9 repelling beads joined by 12 springs

Classical beads a to i move in three dimensions. Each of the springs ab, ai, bc, bg, bh, cd, ci, de, dg, dh, ef, fg has the energy r²/2, and each of the 36 pairs of beads adds 1/r³, r being their distance. Springs can cross. Enclose the lowest energy E₀.

Bounds are rounded outwards (lower ones down, upper ones up), the best c down, and energies in other dimensions up. Gaps come from the printed bounds.

For any w > 0, 1/r³ ≥ m(w) − wr²/2 with m = (5/2)(w/3)^(3/5), and equality at w = 3/r⁵. Giving each pair a weight w leaves Σ m(w) plus a quadratic form in the positions, with the matrix Ω = L − L(w), where L is the springs' graph Laplacian and L(w) that of the weights. So Ω ⪰ 0 proves E₀ ≥ Σ m(w).

Equal weights. The degrees are 2, 4, 3, 4, 2, 2, 3, 2, 2, and det(λ − L) = λ(λ − 3)(λ³ − 10λ² + 27λ − 21)(λ⁴ − 11λ³ + 41λ² − 58λ + 23). Its lowest nonzero root, 0.6377, must cover the eigenvalue 9w of L(w), so w = 0.07085 (rounded down) and E₀ ≥ 9.50.

Paths. There are 12, 14, 8, 2 pairs at graph distances D = 1, 2, 3, 4. Try w = c/D⁵. By Cauchy–Schwarz a pair's r² is at most D times the sum of r² along a shortest path, so it loads each spring there by c/D⁴, shared equally among such paths. The loads, divided by c, are
bg cd: 1 + (10/3)/16 + (37/12)/81 + (9/10)/256 = 1.2499
ab de: 1 + 3/16 + (29/12)/81 + (21/20)/256 = 1.2214
bc dg: 1 + (7/3)/16 + (3/2)/81 + (9/20)/256 = 1.1661
bh dh: 1 + (7/3)/16 + (3/2)/81 + (1/5)/256 = 1.1651
ci fg: 1 + 2/16 + (31/12)/81 + (19/20)/256 = 1.1606
ai ef: 1 + 1/16 + (11/12)/81 + (9/20)/256 = 1.0756
Loads up to 1 keep Ω ⪰ 0, so c ≈ 0.8001. The unrounded c gives m ≈ 1.1312, 0.1414, 0.0419, 0.0177 and E₀ ≥ 15.92. Testing Ω directly allows c = 0.8591, for 16.61.

Free weights. E is convex in the Gram matrix of the beads, so its minimum in 8 dimensions is easy to find, and its unrounded distances give the best w, here rounded down.
pairs | D | r | w | m
ab de | 1 | 1.337 | 0.701 | 1.0450
ai ef | 1 | 1.293 | 0.831 | 1.1573
bc dg | 1 | 1.338 | 0.698 | 1.0423
bg cd | 1 | 1.369 | 0.624 | 0.9745
bh dh | 1 | 1.336 | 0.703 | 1.0467
ci fg | 1 | 1.318 | 0.753 | 1.0908
ac eg | 2 | 1.841 | 0.141 | 0.3992
ag ce | 2 | 2.551 | 0.0277 | 0.1504
ah eh | 2 | 2.459 | 0.0333 | 0.1679
bd | 2 | 1.628 | 0.262 | 0.5790
bf di | 2 | 2.664 | 0.0223 | 0.1320
bi df | 2 | 1.897 | 0.122 | 0.3660
cg | 2 | 1.931 | 0.111 | 0.3458
ch gh | 2 | 1.824 | 0.148 | 0.4110
ad be | 3 | 2.796 | 0.0175 | 0.1142
af ei | 3 | 3.840 | 0.00359 | 0.0441
cf gi | 3 | 2.889 | 0.0148 | 0.1032
fh hi | 3 | 2.752 | 0.019 | 0.1199
ae | 4 | 4.001 | 0.00292 | 0.0390
fi | 4 | 3.996 | 0.00294 | 0.0391
Ω has the diagonal 0.242, 0.85, 0.483, 0.85, 0.242, 0.231, 0.483, 0.193, 0.231, and exact elimination finds only the positive pivots 0.242, 0.481, 0.366, 0.418, 0.04, 0.02, 0.003, 0.001. So E₀ ≥ 17.731. Weights of 14 digits (<0.01 s) give 17.747092, and with the best of 150 descents in 3D,
17.747092 ≤ E₀ ≤ 17.747093.

Relative to the upper bound, the gap is 46% with equal weights, 10% with paths, 6.4% with the best c and under 0.0001% with free weights. The relaxed optimum spans 3 dimensions (numerically), with Σx² = 16.1, 3.05, 2.66 along its principal axes. The best energies found in 1D (31.1108) and in 2D (18.8531) obey the same bound.